# Turning a rounded numerical certificate into a proof: one N–N σ bond and one lone pair of methylhydrazine with its N2–N3 bond stretched to 2.40 Å

Methylhydrazine (CH₆N₂, SMILES CNN, with its heavy atoms numbered from the left), with its N2–N3 bond stretched from 1.42 to 2.40 Å. We keep 4 electrons in 3 localized RHF/cc-pVDZ orbitals, and freeze the other 22. Filled in the mean field: 1 = sp(N2), 2 = σ(N2–N3). Empty: 3 = σ*(N2–N3).

H = Σ h_pq E_pq + ½ Σ (pq|rs) (E_pq E_rs − δ_qr E_ps), where E_pq = a†_p↑ a_q↑ + a†_p↓ a_q↓. It is defined by these rounded integrals, in units of 5 millihartree, with h_pq = h_qp and (pq|rs) = (qp|rs) = (rs|pq). Any others are zero.
h11 = −418, h22 = −313, h33 = −305, h12 = −14, h13 = −10, h23 = −65
(11|11) = 154, (11|22) = 79, (11|33) = 93, (22|22) = 90, (22|33) = 94, (33|33) = 104
(12|12) = 6, (13|13) = 8, (23|23) = 40
(11|13) = 1, (11|23) = 37, (22|12) = 4, (22|13) = 5, (22|23) = −2, (33|12) = 3, (33|13) = 4, (33|23) = 4
(12|13) = 7

Proved bounds are rounded outwards, and the gaps between them come from the printed numbers. Means, estimates and other approximate numbers below are rounded one at a time, so a list of them can miss its exact total in the last digit, and one that shows as zero may just be small.

Let E be the lowest energy of 4 electrons with total spin 0. A numerical solver can find a sum of squares that nearly equals H − L, but its output is inexact, so it proves nothing as it stands. The aim is to repair it while giving up as little of L as possible. We keep very few digits here, so that the cost of each step shows.

## A trial state

H is small enough to diagonalize numerically, so we use the ground state and its energy to choose a short trial state, allowing up to nine configurations and 30 determinants in all. For an upper bound, mix these configurations, where |↑↓2⟩ means a†_1↑ a†_2↓ a†_3↑ a†_3↓ acting on the vacuum, and so on:
φ1 = |220⟩
φ2 = |202⟩
φ3 = |↑↓2⟩ − |↓↑2⟩
φ4 = |022⟩
φ5 = |2↑↓⟩ − |2↓↑⟩
The determinant |220⟩ has the energy −2·418 − 2·313 + 154 + 90 + 4·79 − 2·6 = −914. By the Slater–Condon rules, the lower triangle of ⟨φi|H + 914|φj⟩ is
φ1: 0
φ2: 40, 82
φ3: 0, −16, 176
φ4: 8, 6, −8, 168
φ5: 0, 12, 0, −14, 156
Take ψ = 100 φ1 − 41 φ2 − 3 φ3 − 3 φ4 + 2 φ5. Then ⟨ψ|H + 914|ψ⟩ = −195642 and ⟨ψ|ψ⟩ = 11716, so E ≤ −914 − 195642/11716 ≤ −930.69.

## The solver's answer

Let e_pqrs = E_pq E_rs − δ_qr E_ps, n_p = E_pp and T_pq = E_pq + E_qp, with numbers in place of subscripts, as in e1123, let N count the electrons, and let S² be the square of their total spin. P_pp = a_p↓ a_p↑ and P_pq = a_q↓ a_p↑ + a_p↓ a_q↑ remove singlet pairs. R_pq = (√2 a_q↑ a_p↑, a_q↓ a_p↑ + a_q↑ a_p↓, √2 a_q↓ a_p↓) removes a triplet pair. S_pq = ½ a_p† σ a_q, with σ the Pauli matrices, is a spin vector. Products of vectors are summed over their components. We give the solver a small penalty, refined over three runs, that favours using fewer operators. The solver says that H − L ≈ Σ G_XY X†Y + Z, with L = −930.71, where
Z = (N − 4)(−195.8 + 62.2 n1 + 29.6 n2 + 46.6 n3 + 6.5 T12 + 6.5 T13 + 7.9 T23) − 4.3 S²
vanishes on the states in question. G should be positive semidefinite, which would make the first part a sum of squares. It has these blocks, shown by their lower triangles.

Block 1:
P11†: 22.7
P22†: 11.1, 23.7
P33†: 5.8, 10, 4.3
P12†: −5, −2.4, −1.4, 4.4
P13†: −7.2, −2.5, −1.6, 4.7, 5.3
P23†: 5.1, −5.3, −1.8, −0.2, −1.2, 4.7

Block 2:
R12†: 0
R13†: 0, 0.1
R23†: 0.2, 1, 11.2

Block 3:
n1: 0.2
E12: −0.6, 6.7
E13: 0.8, −8.2, 10
E21: 0.1, −0.5, 0.6, 0
n2: −0.3, 0.7, −0.9, −0.1, 0.3
E23: 2.5, −2.4, 3.8, 0.5, −3.4, 36.4
E31: −0.1, −0.2, 0.2, 0, 0.1, −1.1, 0
E32: 1, −0.7, 1.2, 0.2, −1.3, 14.8, −0.5, 6.1
n3: −0.1, 0, 0, 0, 0.1, −1.4, 0, −0.6, 0.1

Block 4:
S11: 0
S12: 1.3, 37.5
S13: −1.4, −41.7, 46.5
S21: 0.1, 2.7, −3.1, 0.2
S22: 0, 0.9, −1, 0.1, 0
S23: −0.2, −6.4, 7.1, −0.5, −0.1, 1.1
S31: 0, 1.1, −1.2, 0.1, 0, −0.2, 0
S32: 0, 1.4, −1.6, 0.1, 0, −0.2, 0, 0.1
S33: 0, −1.1, 1.3, −0.1, 0, 0.2, 0, 0, 0

## What is wrong with it

First, the identity isn't exact. To find the error ε = H − L − Z − Σ G X†Y, put everything in normal order, using
P_pr†P_qs = e_pqrs + e_psrq, halved for each P with two equal indices
R_pr†R_qs = e_pqrs − e_psrq
E_qp†E_rs = e_pqrs + δ_qr E_ps
S_qp†S_rs = ¾ δ_qr E_ps − ¼ e_pqrs − ½ e_psrq
The adjoints of P and R give the same two-electron terms, along with one-electron terms and constants from their commutators. An operator and its adjoint have the same mean in a real state, so we count them together. For example, here are a few coefficients in H, less those in Z and in each block that has them:
e1133: 93 − 110.95 − 5.3 − 0.1 + 0.2 + 23.25 = 0.1
e1222: 8 − 13 + 4.8 − 1.2 + 1.5 = 0.1
e1233: 6 − 13 + 2.4 − 2 + 6.5 = −0.1
e1322: 10 − 13 + 0.4 + 0.4 + 1.6 + 0.4 = −0.2
e2233: 94 − 78.35 − 4.7 − 11.2 − 0.2 + 0.6 = 0.15
Altogether,
ε = 0.21 − 0.025 E11 + 0.1 E12 + 0.05 E13 − 0.075 E22 − 0.3 E23 − 0.175 E33 + 0.025 e1111 + 0.1 e1112 − 0.1 e1113 + 0.1 e1122 + 0.1 e1123 + 0.1 e1133 − 0.05 e1212 + 0.025 e1221 + 0.1 e1222 − 0.15 e1223 − 0.05 e1232 − 0.1 e1233 − 0.2 e1322 − 0.1 e1323 + 0.125 e1331 + 0.15 e1332 + 0.15 e1333 + 0.025 e2222 + 0.05 e2223 + 0.15 e2233 + 0.1 e2323 + 0.1 e2333 − 0.075 e3333

Second, an optimal G has eigenvalues at zero, and rounding pushes some of them below it. The blocks' lowest eigenvalues, rounded down and checked exactly, are −0.04, −0.016, −0.107 and −0.181.

## The crudest repair

The mean of each E is at most 2 in size, and that of each e at most 4. Adding up the sizes of the coefficients gives ε ≥ 0.21 − 2·0.725 − 4·2.225 = −10.14. A block whose lowest eigenvalue is −η is at least −η Σ X†X, and each X†X is at most its largest eigenvalue:
block 1: Σ X†X ≤ 1 + 1 + 1 + 2 + 2 + 2 = 9
block 2: Σ X†X ≤ 6 + 6 + 6 = 18
block 3: Σ X†X ≤ 4 + 2 + 2 + 2 + 4 + 2 + 2 + 2 + 4 = 24
block 4: Σ X†X ≤ 0.75 + 1.5 + 1.5 + 1.5 + 0.75 + 1.5 + 1.5 + 1.5 + 0.75 = 11.25
So E ≥ −930.71 − 10.14 − 9·0.04 − 18·0.016 − 24·0.107 − 11.25·0.181 = −946.10225.

## Using the number of pairs

That allows every term of ε to be as bad as the limits of 2 and 4 permit, all at once, although its mean in ψ is only about 0.29. A better way is to treat ε like a Hamiltonian. For a fixed number of particles it is a constant plus a sum over pairs, with its one-particle part shared among each particle's partners. So it is at least that constant, plus the number of singlet pairs times the lowest singlet eigenvalue of that two-particle matrix, and the same for triplets. Here the electrons form 3 singlet and 3 triplet pairs, and the 2 holes 1 and 0. With the eigenvalues rounded down,
by electrons, ε ≥ 0.21 − 3·0.363 − 3·0.147 = −1.32
by holes, ε ≥ 0.71 − 0.936 = −0.226

The same method applies to the sum of the terms −η Σ X†X, whose mean in ψ is about −1.87. By electrons, it is at least −0.648 − 3·0.364 − 3·0.069 = −1.947. By holes, it is at least −1.284 − 0.623 = −1.907. So E ≥ −930.71 − 0.226 − 1.907 = −932.843.

## Letting the pair blocks absorb the errors

An error only matters in the directions where G is nearly zero. Elsewhere G can absorb it for nothing. The blocks of P and R are themselves a two-particle matrix for electrons, and those of their adjoints are one for holes. So add ε, and the terms −η Σ X†X of all the other blocks, to one of these before taking its lowest eigenvalues.
With blocks 1 and 2, by holes, the sum is at least −0.574 − 1.16 = −1.734.
So E ≥ −930.71 − 1.734 = −932.444.

## Raising only the cheap diagonal entries

Adding η to every diagonal entry of a block costs η times the mean of Σ X†X. It may be cheaper to raise only the entries that its negative directions need, and among those to prefer an X†X with a small mean in ψ.
In block 3 the means are about 3.99, 0.00, 0.00, 0.29, 3.42, 0.29, 1.71, 1.71 and 0.58. Adding 0.06 for n1, 0.25 for E12, 0.16 for E21, 0.12 for n2, 0.15 for E31, 0.05 for E32 and 0.1 for n3 makes it positive.
In block 4 the means are about 0.00, 0.00, 0.00, 0.22, 0.00, 0.22, 1.28, 1.28 and 0.00. Adding 0.45 for S11, 0.02 for S12, 0.15 for S21, 0.41 for S22, 0.13 for S23, 0.12 for S31, 0.05 for S32 and 0.3 for S33 makes it positive.
With these in place of the terms in η, the sum by holes is at least −0.41 − 1.297 = −1.707. So E ≥ −930.71 − 1.707 = −932.417.

## Writing out the squares instead

Another way to make a block positive is to write it as explicit squares. Complete the square on its largest diagonal entry, round the coefficients, and repeat until only rounding errors are left. Squares are positive however they are rounded, and what is left of the block joins ε.
block 3: 36.4|E23 + 0.07 n1 − 0.07 E12 + 0.1 E13 + 0.01 E21 − 0.09 n2 − 0.03 E31 + 0.41 E32 − 0.04 n3|² + 9.64|E13 + 0.06 n1 − 0.82 E12 + 0.06 E21 − 0.06 n2 + 0.03 E31 − 0.03 E32 + 0.02 n3|²
block 4: 46.5|S13 − 0.03 S11 − 0.9 S12 − 0.07 S21 − 0.02 S22 + 0.15 S23 − 0.03 S31 − 0.03 S32 + 0.03 S33|²
With no terms in η, the sum by holes is then at least 0.170416 − 0.647 = −0.476584. So E ≥ −930.71 − 0.476584 = −931.186584.

## What each repair costs

| repair | loss from L, in millihartree |
| --- | --- |
| adding up the sizes | 77.0 |
| counting pairs | 10.7 |
| absorbing the errors | 8.67 |
| raising only the cheap entries | 8.54 |
| writing out the squares | 2.38 |

## Result

So, rounding outwards, −931.19 ≤ E ≤ −930.69 is proved for this Hamiltonian. The window is 0.50 wide (about 2.5 millihartree). Diagonalizing in floating point gives E ≈ −930.70, which isn't part of the proof.

# The same method for one N–N σ bond and one lone pair of methylhydrazine with its N2–N3 bond stretched to 3.55 Å

Methylhydrazine (CH₆N₂, SMILES CNN, with its heavy atoms numbered from the left), with its N2–N3 bond stretched from 1.42 to 3.55 Å. We keep 4 electrons in 3 localized RHF/cc-pVDZ orbitals, and freeze the other 22. Filled in the mean field: 1 = sp(N2), 2 = σ(N2–N3). Empty: 3 = σ*(N2–N3).

H = Σ h_pq E_pq + ½ Σ (pq|rs) (E_pq E_rs − δ_qr E_ps), where E_pq = a†_p↑ a_q↑ + a†_p↓ a_q↓. It is defined by these rounded integrals, in units of 5 millihartree, with h_pq = h_qp and (pq|rs) = (qp|rs) = (rs|pq). Any others are zero.
h11 = −408, h22 = −258, h33 = −277, h12 = −3, h13 = −4, h23 = −77
(11|11) = 155, (11|22) = 71, (11|33) = 86, (22|22) = 76, (22|33) = 80, (33|33) = 89
(12|12) = 7, (13|13) = 9, (23|23) = 47
(11|12) = −1, (11|23) = 44, (22|12) = 1, (22|13) = 2, (22|23) = −4, (33|12) = 1, (33|13) = 1, (33|23) = 6
(12|13) = 8, (12|23) = −1

Let E be the lowest energy of 4 electrons with total spin 0.

## A trial state

H is small enough to diagonalize numerically, so we use the ground state and its energy to choose a short trial state, allowing up to nine configurations and 30 determinants in all. For an upper bound, mix these configurations, where |2↑↓⟩ means a†_1↑ a†_1↓ a†_2↑ a†_3↓ acting on the vacuum, and so on:
φ1 = |220⟩
φ2 = |202⟩
φ3 = |2↑↓⟩ − |2↓↑⟩
The determinant |220⟩ has the energy −2·408 − 2·258 + 155 + 76 + 4·71 − 2·7 = −831. By the Slater–Condon rules, the lower triangle of ⟨φi|H + 831|φj⟩ is
φ1: 0
φ2: 47, 31
φ3: −2, 18, 120
Take ψ = 50 φ1 − 37 φ2 + 4 φ3. Then ⟨ψ|H + 831|ψ⟩ = −135669 and ⟨ψ|ψ⟩ = 3901, so E ≤ −831 − 135669/3901 ≤ −865.77.

## The solver's answer

The solver says that H − L ≈ Σ G_XY X†Y + Z, with L = −865.84, where
Z = (N − 4)(−197.6 + 58.3 n1 + 28.3 n2 + 40.6 n3 + 1.8 T12 + 2.6 T13 + 18.2 T23) + 0.3 S²
vanishes on the states in question. G should be positive semidefinite, which would make the first part a sum of squares. It has these blocks, shown by their lower triangles.

Block 1:
P11†: 34.5
P22†: 8.3, 13.1
P33†: 8, 8.8, 6.2
P12†: −2.1, −0.8, −0.7, 1.4
P13†: −2.6, −0.7, −0.7, 1.5, 1.7
P23†: 8, −6, −3.1, −0.2, −0.4, 7.5

Block 2:
R23†: 0.1

Block 3:
n1: 2.1
E12: −0.7, 11.7
E13: 0, 0.7, 13.3
E21: 0.1, −0.3, 0, 0
n2: −2.6, 0.8, −0.2, −0.1, 3.4
E23: 7.3, −1.8, 0.5, 0.3, −9.3, 25.9
E31: −0.1, 0, 0.2, 0, 0.1, −0.4, 0
E32: 5.4, −1.2, 0.1, 0.2, −6.9, 19, −0.3, 14
n3: −1.5, 0.3, −0.1, −0.1, 1.9, −5.2, 0.1, −3.8, 1.1

Block 4:
S11: 0
S12: 0.1, 23.2
S13: −0.1, −23.2, 23.1
S21: 0, 0.5, −0.5, 0
S22: 0, 0.9, −0.9, 0, 0
S23: 0, −1.7, 1.7, 0, −0.1, 0.1
S31: 0, 0.4, −0.4, 0, 0, 0, 0
S32: 0, 1.2, −1.2, 0, 0, −0.1, 0, 0.1
S33: 0, −1.2, 1.2, 0, −0.1, 0.1, 0, −0.1, 0.1

## What is wrong with it

First, the identity isn't exact.
For example, here are a few coefficients in H, less those in Z and in each block that has them:
e1222: 2 − 3.6 + 1.6 − 1.4 + 1.35 = −0.05
e1233: 2 − 3.6 + 0.8 − 0.4 + 1.1 = −0.1
e1331: 9 + 0.3 − 1.7 − 13.3 + 5.775 = 0.075
e2233: 80 − 68.75 − 7.5 − 0.1 − 3.8 + 0.05 = −0.1
e2332: 47 + 0.3 − 7.5 + 0.1 − 39.9 − 0.05 = −0.05
Altogether,
ε = −0.16 − 0.225 E11 + 0.25 E12 − 0.05 E13 − 0.1 E23 + 0.1 E33 + 0.075 e1111 − 0.05 e1112 + 0.05 e1113 − 0.05 e1122 + 0.1 e1133 + 0.05 e1212 − 0.15 e1213 − 0.05 e1222 − 0.1 e1223 + 0.05 e1232 − 0.1 e1233 + 0.15 e1322 + 0.2 e1323 + 0.075 e1331 + 0.05 e1332 − 0.025 e2222 − 0.15 e2223 − 0.1 e2233 + 0.05 e2323 − 0.05 e2332 − 0.2 e2333

Second, an optimal G has eigenvalues at zero, and rounding pushes some of them below it. The blocks' lowest eigenvalues, rounded down and checked exactly, are −0.04, 0.1, −0.089 and −0.101.

## The crudest repair

Adding up the sizes of the coefficients gives ε ≥ −0.16 − 2·0.725 − 4·1.875 = −9.11. A block whose lowest eigenvalue is −η is at least −η Σ X†X, and each X†X is at most its largest eigenvalue:
block 1: Σ X†X ≤ 1 + 1 + 1 + 2 + 2 + 2 = 9
block 3: Σ X†X ≤ 4 + 2 + 2 + 2 + 4 + 2 + 2 + 2 + 4 = 24
block 4: Σ X†X ≤ 0.75 + 1.5 + 1.5 + 1.5 + 0.75 + 1.5 + 1.5 + 1.5 + 0.75 = 11.25
So E ≥ −865.84 − 9.11 − 9·0.04 − 24·0.089 − 11.25·0.101 = −878.58225.

## Using the number of pairs

That allows every term of ε to be as bad as the limits of 2 and 4 permit, all at once, although its mean in ψ is only about −0.51. A better way is to treat ε like a Hamiltonian. Here the electrons form 3 singlet and 3 triplet pairs, and the 2 holes 1 and 0. With the eigenvalues rounded down,
by electrons, ε ≥ −0.16 − 3·0.316 − 3·0.205 = −1.723
by holes, ε ≥ −0.56 − 0.496 = −1.056

The same method applies to the sum of the terms −η Σ X†X, whose mean in ψ is about −1.41. By electrons, it is at least −0.36 − 3·0.356 − 3·0.021 = −1.491. By holes, it is at least −1.068 − 0.383 = −1.451. So E ≥ −865.84 − 1.056 − 1.451 = −868.347.

## Letting the pair blocks absorb the errors

The blocks of P and R are themselves a two-particle matrix for electrons, and those of their adjoints are one for holes. So add ε, and the terms −η Σ X†X of all the other blocks, to one of these before taking its lowest eigenvalues.
With blocks 1 and 2, by holes, the sum is at least −1.628 − 0.487 = −2.115.
So E ≥ −865.84 − 2.115 = −867.955.

## Raising only the cheap diagonal entries

In block 3 the means are about 4.00, 0.00, 0.00, 0.71, 2.57, 0.72, 1.29, 1.30 and 1.41. Adding 0.04 for n1, 0.05 for E21, 0.1 for n2, 0.12 for E31, 0.14 for E32 and 0.12 for n3 makes it positive.
In block 4 the means are about 0.00, 0.00, 0.00, 0.53, 0.01, 0.53, 0.97, 0.96 and 0.01. Adding 0.04 for S11, 0.11 for S13, 0.09 for S21, 0.23 for S22, 0.08 for S23, 0.06 for S31, 0.03 for S32 and 0.04 for S33 makes it positive.
With these in place of the terms in η, the sum by holes is at least −1.6 − 0.257 = −1.857. So E ≥ −865.84 − 1.857 = −867.697.

## Writing out the squares instead

block 3: 25.9|E23 + 0.28 n1 − 0.07 E12 + 0.02 E13 + 0.01 E21 − 0.36 n2 − 0.02 E31 + 0.73 E32 − 0.2 n3|² + 13.3|E13 − 0.01 n1 + 0.06 E12 + 0.02 E31 − 0.02 E32|² + 11.5|E12 − 0.02 n1 − 0.02 E21 + 0.01 n2 + 0.01 E32 − 0.01 n3|² + 0.19|E32 + 0.55 n1 + 0.07 E21 − 0.49 n2 + 0.44 E31 − 0.09 n3|²
block 4: 23.2|S12 − S13 + 0.02 S21 + 0.04 S22 − 0.07 S23 + 0.02 S31 + 0.05 S32 − 0.05 S33|²
With no terms in η, the sum by holes is then at least 0.093356 − 0.658 = −0.564644. So E ≥ −865.84 − 0.564644 = −866.404644.

## What each repair costs

| repair | loss from L, in millihartree |
| --- | --- |
| adding up the sizes | 63.7 |
| counting pairs | 12.5 |
| absorbing the errors | 10.6 |
| raising only the cheap entries | 9.29 |
| writing out the squares | 2.82 |

## Result

So, rounding outwards, −866.41 ≤ E ≤ −865.77 is proved for this Hamiltonian. The window is 0.64 wide (about 3.2 millihartree). Diagonalizing in floating point gives E ≈ −865.83, which isn't part of the proof.

# The same method for one Kr–F σ bond and two lone pairs of KrF⁺ at 2.00 Å

KrF⁺, with its nuclei 2.00 Å apart along z. We keep 6 electrons in 4 localized RHF/def2-TZVP orbitals, and freeze the other 38. Filled in the mean field: 1 = py(F), 2 = σ(Kr–F), 3 = px(Kr). Empty: 4 = σ*(Kr–F). Only the repulsion integrals that round to at least 20 millihartree in size are kept, and the mean field of the others is included in h.

H = Σ h_pq E_pq + ½ Σ (pq|rs) (E_pq E_rs − δ_qr E_ps), where E_pq = a†_p↑ a_q↑ + a†_p↓ a_q↓. It is defined by these rounded integrals, in units of 5 millihartree, with h_pq = h_qp and (pq|rs) = (qp|rs) = (rs|pq). Any others are zero.
h11 = −707, h22 = −684, h33 = −534, h44 = −626, h24 = 74
(11|11) = 187, (11|22) = 110, (11|33) = 49, (11|44) = 120, (22|22) = 112, (22|33) = 76, (22|44) = 107, (33|33) = 106, (33|44) = 72, (44|44) = 111
(12|12) = 5, (14|14) = 6, (24|24) = 40
(11|24) = −53, (22|24) = −14, (33|24) = 21, (44|24) = −24
(12|14) = −5

Let E be the lowest energy of 6 electrons with total spin 0.

## A trial state

H is small enough to diagonalize numerically, so we use the ground state and its energy to choose a short trial state, allowing up to nine configurations and 30 determinants in all. For an upper bound, mix these configurations, where |2↑2↓⟩ means a†_1↑ a†_1↓ a†_2↑ a†_3↑ a†_3↓ a†_4↓ acting on the vacuum, and so on:
φ1 = |2220⟩
φ2 = |2022⟩
φ3 = |2↑2↓⟩ − |2↓2↑⟩
φ4 = |0222⟩
The determinant |2220⟩ has the energy −2·707 − 2·684 − 2·534 + 187 + 112 + 106 + 4·110 + 4·49 + 4·76 − 2·5 = −2515. By the Slater–Condon rules, the lower triangle of ⟨φi|H + 2515|φj⟩ is
φ1: 0
φ2: 40, 137
φ3: 2, −18, 208
φ4: 6, 5, 10, 96
Take ψ = 100 φ1 − 27 φ2 − 3 φ3 − 4 φ4. Then ⟨ψ|H + 2515|ψ⟩ = −120315 and ⟨ψ|ψ⟩ = 10763, so E ≤ −2515 − 120315/10763 ≤ −2526.17.

## The solver's answer

The solver says that H − L ≈ Σ G_XY X†Y + Z, with L = −2526.18, where
Z = (N − 6)(−375.4 + 34.6 n1 + 54.3 n2 + 34.7 n3 + 54.2 n4 − 15.2 T24) − 0.5 S²
vanishes on the states in question. G should be positive semidefinite, which would make the first part a sum of squares. It has these blocks, shown by their lower triangles.

Block 1:
P11†: 104.8
P22†: 5, 6.4
P44†: 6, 1.6, 0.6
P24†: −5, 6.5, 1.1, 7.6

Block 2:
P12†: 8.4
P14†: −10.4, 13

Block 3:
R12†: 4.4
R14†: −5.9, 7.9

Block 4:
R13†: 0.5

Block 5:
R23†: 0.4
R34†: −0.2, 0.1

Block 6:
R24†: 4.1

Block 7:
n1: 6.2
n2: 3.9, 2.6
E24: −16.7, −10.2, 46.4
n3: −10.6, −6.8, 28.2, 18.2
E42: −4.6, −2.8, 12.6, 7.7, 3.4
n4: 4.9, 3.2, −13, −8.5, −3.5, 4

Block 8:
S11: 0
S22: −0.5, 6
S24: 1.2, −13.9, 32.5
S33: 0, 0.1, −0.6, 0.3
S42: −0.3, 3.8, −8.8, 0.2, 2.4
S44: −0.5, 5.1, −12.1, 0.4, 3.3, 4.5

## What is wrong with it

First, the identity isn't exact.
For example, here are a few coefficients in H, less those in Z and in each block that has them:
e1111: 93.5 − 34.975 − 52.4 − 6.2 = −0.075
e1124: −106 + 30.4 + 20.8 + 11.8 + 42.6 + 0.45 = 0.05
e2244: 107 − 108.75 − 7.6 − 4.1 − 6.4 + 20 = 0.15
e2442: 40 − 0.5 − 7.6 + 4.1 − 49.8 + 13.825 = 0.025
e3344: 72 − 89.15 − 0.1 + 17 + 0.2 = −0.05
Altogether,
ε = −0.42 + 0.175 E11 + 0.075 E22 − 0.5 E24 − 0.15 E33 + 0.125 E44 − 0.075 e1111 + 0.05 e1124 + 0.15 e1133 − 0.1 e1241 − 0.1 e1441 + 0.025 e2222 + 0.25 e2224 + 0.15 e2244 + 0.025 e2442 − 0.05 e3333 − 0.05 e3344

Second, an optimal G has eigenvalues at zero, and rounding pushes some of them below it. The blocks' lowest eigenvalues, rounded down and checked exactly, are −0.042, 0.048, −0.005, 0.5, 0, 4.1, −0.071 and −0.126.

## The crudest repair

Adding up the sizes of the coefficients gives ε ≥ −0.42 − 2·1.025 − 4·1.025 = −6.57. A block whose lowest eigenvalue is −η is at least −η Σ X†X, and each X†X is at most its largest eigenvalue:
block 1: Σ X†X ≤ 1 + 1 + 1 + 2 = 5
block 3: Σ X†X ≤ 6 + 6 = 12
block 7: Σ X†X ≤ 4 + 4 + 2 + 4 + 2 + 4 = 20
block 8: Σ X†X ≤ 0.75 + 0.75 + 1.5 + 0.75 + 1.5 + 0.75 = 6
So E ≥ −2526.18 − 6.57 − 5·0.042 − 12·0.005 − 20·0.071 − 6·0.126 = −2535.196.

## Using the number of pairs

That allows every term of ε to be as bad as the limits of 2 and 4 permit, all at once, although its mean in ψ is only about 0.18. A better way is to treat ε like a Hamiltonian. Here the electrons form 6 singlet and 9 triplet pairs, and the 2 holes 1 and 0. With the eigenvalues rounded down,
by electrons, ε ≥ −0.42 − 6·0.16 − 9·0.089 = −2.181
by holes, ε ≥ 0.98 − 1 = −0.02

The same method applies to the sum of the terms −η Σ X†X, whose mean in ψ is about −1.22. By electrons, it is at least −0.27 − 6·0.13 − 9·0.08 = −1.77. By holes, it is at least −1.136 − 0.131 = −1.267. So E ≥ −2526.18 − 0.02 − 1.267 = −2527.467.

## Letting the pair blocks absorb the errors

The blocks of P and R are themselves a two-particle matrix for electrons, and those of their adjoints are one for holes. So add ε, and the terms −η Σ X†X of all the other blocks, to one of these before taking its lowest eigenvalues.
With blocks 1, 2, 3, 4, 5 and 6, by holes, the sum is at least −0.156 − 0.96 = −1.116.
So E ≥ −2526.18 − 1.116 = −2527.296.

## Raising only the cheap diagonal entries

In block 7 the means are about 3.99, 3.72, 0.14, 4.00, 1.86 and 0.28. Adding 0.06 for n1, 0.02 for n2, 0.12 for E42 and 0.02 for n4 makes it positive.
In block 8 the means are about 0.00, 0.00, 0.10, 0.00, 1.39 and 0.00. Adding 0.16 for S11, 0.17 for S22, 0.02 for S42 and 0.17 for S44 makes it positive.
With these in place of the terms in η, the sum by holes is at least 0.58 − 1.004 = −0.424. So E ≥ −2526.18 − 0.424 = −2526.604.

## Writing out the squares instead

block 7: 46.4|E24 − 0.36 n1 − 0.22 n2 + 0.61 n3 + 0.27 E42 − 0.28 n4|² + 0.93|n3 − 0.44 n1 − 0.61 n2 + 0.06 E42 − 0.62 n4|²
block 8: 32.5|S24 + 0.04 S11 − 0.43 S22 − 0.02 S33 − 0.27 S42 − 0.37 S44|² + 0.29|S33 + 0.09 S11 − 0.63 S22 + 0.09 S42 + 0.56 S44|²
With no terms in η, the sum by holes is then at least 0.510092 − 0.855 = −0.344908. So E ≥ −2526.18 − 0.344908 = −2526.524908.

## What each repair costs

| repair | loss from L, in millihartree |
| --- | --- |
| adding up the sizes | 45.1 |
| counting pairs | 6.43 |
| absorbing the errors | 5.58 |
| raising only the cheap entries | 2.12 |
| writing out the squares | 1.72 |

## Result

So, rounding outwards, −2526.53 ≤ E ≤ −2526.17 is proved for this Hamiltonian. The window is 0.36 wide (about 1.8 millihartree). Diagonalizing in floating point gives E ≈ −2526.18, which isn't part of the proof.